Choosing moments to bound the energy of a seven-site cluster with 12 bonds in the Hubbard model

The seven sites have one orbital each, and the 12 bonds are 1–2–3–4–5–6, 1–7, 2–6, 2–7, 3–6, 4–6, 4–7 and 5–7. The Hamiltonian is H = −t Σ hᵢⱼ + U Σ nᵢ↑nᵢ↓, where hᵢⱼ = Σσ (c†ᵢσ cⱼσ + h.c.) hops along a bond. Here t = 1 and U = 8, so energies are in units of t.

E₀ is the lowest energy of this finite lattice model with seven electrons. Which of 10 families of constraints raise a lower bound on it most?

Bounds are rounded outwards (lower ones down, upper ones up), and in the table of candidates, shares between 1.5% and 2% are rounded down. Unless stated otherwise, gaps and percentages come from the printed numbers.

The one-electron levels are −3.5539, −1.2088, −0.8019, 0.5550, 1.1668, 1.5959 and 2.2470, so seven free electrons leave an open shell, with one in the orbital at 0.5550, at a total of −10.57. With the interaction, the best determinant found gives E₀ ≤ −2.149, and a Lanczos vector of spin 1/2 over 1225 determinants gives E₀ ≤ −2.724. Their difference, 0.575, serves as the correlation energy.

A ground state chosen with total Sᶻ = ½ makes the matrix ⟨A†B⟩ positive semidefinite for A, B in any list of operators, and has ⟨A†(Σnᵢ − 7)⟩ = ⟨A†(Sᶻ − ½)⟩ = 0, so the least ⟨H⟩ under these conditions is a lower bound. The first list has 1, cᵢσ, nᵢ, nᵢ↑nᵢ↓, cᵢ↑cᵢ↓, the spins Sᵢ and their adjoints. Averaging over the symmetry (2↔7, 3↔5, 4↔6) leaves 159 unknown moments, and the bound is −10.544. No state has the optimal moments found. They make site 2 empty, single and double with probabilities p₀ = 0.000, p₁ = 1.000 and p₂ = 0.000, for which Cauchy–Schwarz limits √(⟨h₁₂⟩² + ⟨h₂₃⟩² + ⟨h₂₆⟩² + ⟨h₂₇⟩²) to √(8p₁)(√p₀ + √p₂) = 0.00, yet they have √(1.312² + 0.944² + 0.899² + 0.268²) = 1.87.

At site 3 the equations of motion are
  [c₃↑, H] = −c₂↑ − c₄↑ − c₆↑ + 8n₃↓c₃↑,
  [n₃↓c₃↑, H] = 8n₃↓c₃↑ − (n₃↓c₂↑ − S⁻₃c₂↓ + c†₂↓c₃↑c₃↓) − (n₃↓c₄↑ − S⁻₃c₄↓ + c†₄↓c₃↑c₃↓) − (n₃↓c₆↑ − S⁻₃c₆↓ + c†₆↓c₃↑c₃↓).
They suggest some of these 10 candidates, each taken together with adjoints, spin-rotated images and i ↔ j:
- Hubbard operators: nᵢ↓cᵢ↑ on the 7 sites
- bond hops: c†ᵢσ cⱼσ′ on the 12 bonds
- spin-dressed electrons: Sᶻᵢcⱼ↑ + S⁻ᵢcⱼ↓ on the 12 bonds
- charge-dressed electrons: nᵢcⱼ↑ on the 12 bonds
- pair-dressed holes: c†ⱼ↓cᵢ↑cᵢ↓ on the 12 bonds
- exchange operators: Sᵢ·Sⱼ on the 12 bonds
- assisted hops: Σσ (nᵢ,−σ − ½)c†ᵢσ cⱼσ on the 12 bonds
- distant spin dressings: Sᶻᵢcₖ↑ + S⁻ᵢcₖ↓ on the 9 pairs i, k two bonds apart
- distant charge dressings: nᵢcₖ↑ on the 9 pairs i, k two bonds apart
- three-site density matrices: ρ ⪰ 0 on the 21 connected triples

Each round tries every candidate left. The table gives the share of the remaining gap that it closes, and the best is kept. A row ends when its family is kept, and too large means over 3500 moments. Nothing tried in round 6 reaches 2%, so we stop there. Figures for sets whose bounds aren't printed use unrounded values.

candidate | round 1 | round 2 | round 3 | round 4 | round 5 | round 6
Hubbard operators | 80%
bond hops | 78% | 10% | 5% | 1.7% | 5% | too large
spin-dressed electrons | 0.2% | 61%
charge-dressed electrons | 66% | 11% | 11% | 6% | 15%
pair-dressed holes | 45% | 4% | 11% | 12%
exchange operators | 0% | 0% | 1% | 1% | 1.7% | 1%
assisted hops | 65% | 6% | 0.4% | 0.1% | 0.2% | too large
distant spin dressings | <0.1% | 11% | 36%
distant charge dressings | 22% | 1% | 2% | 3% | 8% | too large
three-site density matrices | 78% | 39% | 24% | 7% | 14% | too large

round | added | moments | largest block | seconds for the kept set | E₀ ≥ | gap/correlation energy
1 | Hubbard operators | 225 | 11 | 0.07 | −4.281 | 271%
2 | spin-dressed electrons | 725 | 20 | 0.5 | −3.325 | 105%
3 | distant spin dressings | 1347 | 29 | 1.4 | −3.108 | 67%
4 | pair-dressed holes | 2267 | 41 | 6.2 | −3.062 | 59%
5 | charge-dressed electrons | 3377 | 53 | 16 | −3.012 | 50%

The spin-dressed electrons work together with the Hubbard operators: they raise the bound by 0.012 in round 1, but by 0.956 in round 2. Once the Hubbard operators are in, the gain from three-site density matrices falls from 6.132 to 0.600. Leaving one family out of the final set multiplies its gap by 4.4 (Hubbard operators), 3.3 (spin-dressed electrons), 1.62 (distant spin dressings), 1.25 (pair-dressed holes) and 1.17 (charge-dressed electrons).

Here are some uncertified moments of the optima found, beside the symmetry-averaged trial state's. Spin correlations are left out where the energy needn't fix them yet.

moment | round 1 | round 2 | round 5 | trial state
⟨n₁⟩ | 1.004 | 0.999 | 0.993 | 0.989
⟨n₂⟩ | 0.995 | 0.997 | 0.998 | 0.998
⟨n₃⟩ | 1.004 | 0.998 | 0.999 | 0.995
⟨n₄⟩ | 1.000 | 1.006 | 1.007 | 1.013
⟨n₁↑n₁↓⟩ | 0.037 | 0.040 | 0.036 | 0.037
⟨n₂↑n₂↓⟩ | 0.059 | 0.058 | 0.055 | 0.054
⟨n₃↑n₃↓⟩ | 0.045 | 0.048 | 0.047 | 0.050
⟨n₄↑n₄↓⟩ | 0.054 | 0.058 | 0.054 | 0.051
⟨h₁₂⟩ | 0.684 | 0.635 | 0.624 | 0.660
⟨h₂₃⟩ | 0.605 | 0.554 | 0.564 | 0.643
⟨h₂₆⟩ | 0.557 | 0.515 | 0.447 | 0.317
⟨h₂₇⟩ | 0.547 | 0.380 | 0.302 | 0.174
⟨h₃₄⟩ | 0.560 | 0.584 | 0.557 | 0.551
⟨h₃₆⟩ | 0.612 | 0.482 | 0.428 | 0.426
⟨h₄₆⟩ | 0.524 | 0.336 | 0.262 | 0.126
⟨S₁·S₂⟩ | – | −0.317 | −0.348 | −0.384
⟨S₂·S₃⟩ | – | −0.282 | −0.273 | −0.342
⟨S₂·S₆⟩ | – | −0.226 | −0.152 | −0.025
⟨S₂·S₇⟩ | – | −0.119 | −0.011 | 0.107
⟨S₃·S₄⟩ | – | −0.322 | −0.272 | −0.242
⟨S₃·S₆⟩ | – | −0.158 | −0.142 | −0.142

With the multipliers checked in interval arithmetic, the families kept give −3.012 ≤ E₀ ≤ −2.724. For other values of U, here is the bracket with the first list and Hubbard operators, and the share of it that one more family closes. Families that would need 1800 moments or more in the original model are left out.

U | −8 | −2 | 1 | 2 | 4 | 16
E₀ ≤ | −29.055 | −14.329 | −8.959 | −7.521 | −5.192 | −1.472
E₀ ≥ | −30.640 | −14.715 | −9.073 | −7.913 | −6.247 | −2.513
bond hops | 5% | 28% | 32% | 25% | 15% | 8%
spin-dressed electrons | 9% | 33% | 65% | 65% | 61% | 76%
charge-dressed electrons | 28% | 45% | 44% | 29% | 16% | 9%
pair-dressed holes | 20% | 34% | 26% | 18% | 8% | 3%
exchange operators | 0% | 0% | 0% | 0% | 0% | 0%
assisted hops | 1% | 0% | 0% | <0.1% | 2% | 12%
distant spin dressings | 8% | 14% | 19% | 17% | 14% | 9%
distant charge dressings | 12% | 15% | 10% | 6% | 2% | 0.2%